A Delsarte–Yudin test of the roots of A₆ as a ground state of −ln r on S⁵

N = 42 classical particles lie on the unit sphere in ℝ⁶, and r is the chord between two. The energy E sums −ln r over all 861 pairs, and E₀ is its minimum. The candidate is the roots of A₆, normalized.

Bounds are rounded outwards (lower ones down, upper ones up). Unlike other decimals, differences from a bound (also as percentages) use its printed value.

The Coxeter number is 7, so there are 6 × 7 roots. Each has its negative, 2 × 7 − 4 = 10 roots at 60°, as many at 120°, and the rest at 90°.

With t = x·y = 1 − r²/2, a pair has f(t) = −½ ln(2 − 2t). The zonal polynomials of S⁵ are P₁ = t, P₂ = (6t² − 1)/5, P₃ = (8t³ − 3t)/5, P₄ = (80t⁴ − 48t² + 3)/35, P₅ = (24t⁵ − 20t³ + 3t)/7, … Decimals are calculated from unrounded values, and then rounded.
t | partners n | f | P₂ | P₃ | P₄ | P₅
−1 | 1 | −0.693147 | 1 | −1 | 1 | −1
−1/2 | 10 | −0.549306 | 1/10 | 1/10 | −4/35 | 1/28
0 | 20 | −0.346574 | −1/5 | 0 | 3/35 | 0
1/2 | 10 | 0 | 1/10 | −1/10 | −4/35 | −1/28
So E/N = ½ Σ n f = −6.55884. The candidate's structure factors S_k = 1 + Σ n P_k are S₁ = 0, S₂ = 0, S₃ = 0, S₄ = 10/7, S₅ = 0, so it's a 3-design. Any configuration's S_k are sums of squares, and for h = Σ c_k P_k,
2E/N = 42c₀ − h(1) + Σ n (f − h) + Σ_(k≥1) c_k S_k.
A bound needs h ≤ f and c₁, c₂, … ≥ 0.

Interpolating f at its own −1, −1/2, −1/2, 0, 0, 1/2, 1/2 gives Newton coefficients −0.693147, 0.287682, 0.0913025, 0.052961, 0.0366514, 0.0473071, 0.0684525, and h = −0.294109 + 0.58802 P₁ + 0.300838 P₂ + 0.177948 P₃ + 0.0970028 P₄ + 0.0437459 P₅ + 0.0128348 P₆. It proves E₀/N ≥ −6.6395, and misses the candidate by (c₄S₄ + c₆S₆)/2 ≈ 0.081.

In an ideal 4-design, the 41 partners would have Σt = −1, Σt² = 6, Σt³ = −1, Σt⁴ = 13/8. Radau quadrature puts them at −1 and the roots of 8t² − 1, that is at −1, −0.3536, 0.3536, with weights 1, 20, 20. Let h touch f nearby. The divided differences of f at −1, −1/3, −1/3, 1/3, 1/3 are
order 0: −0.693147, −0.490415, −0.490415, −0.143841, −0.143841
order 1: 0.304099, 0.375, 0.51986, 0.75
order 2: 0.106352, 0.217291, 0.345209
order 3: 0.0832041, 0.191878
order 4: 0.0815056
Newton's products expand as
t + 1 = 1 + P₁
(t + 1)(t + 1/3) = 1/2 + (4/3) P₁ + (5/6) P₂
(t + 1)(t + 1/3)² = 7/18 + (83/72) P₁ + (25/18) P₂ + (5/8) P₃
(t + 1)(t + 1/3)²(t − 1/3) = 1/16 + (19/54) P₁ + (37/54) P₂ + (5/6) P₃ + (7/16) P₄
So h = −0.298421 + 0.570495 P₁ + 0.260034 P₂ + 0.119924 P₃ + 0.0356587 P₄. The slack f − h = (t + 1)(t + 1/3)²(t − 1/3)² f⁽⁵⁾(ξ)/120 is nonnegative, like every derivative of f. Hence E₀/N ≥ (42c₀ − h(1))/2 ≈ (42 × (−0.298421) − 0.687691)/2, and
−6.6107 ≤ E₀/N ≤ −6.5588.

These bounds differ by 0.0519, which is 8.9% of the 0.580 saved over random positions. Of the slack, 4.3% comes from t = −1/2, 15.4% from t = 0, 31.2% from t = 1/2 and 49.1% from S₄. The candidate is not a ground state: numerical descent reaches a verified E/N ≤ −6.6063, which is below the candidate's E/N by 0.0475, or 92% of the gap. So −6.6107 ≤ E₀/N ≤ −6.6063.

Lower degrees give −7.36 (degree 1, contacts at −0.024), −6.87 (degree 2, contacts at −1, 0.125) and −6.634 (degree 3, contacts at −0.456, 0.313).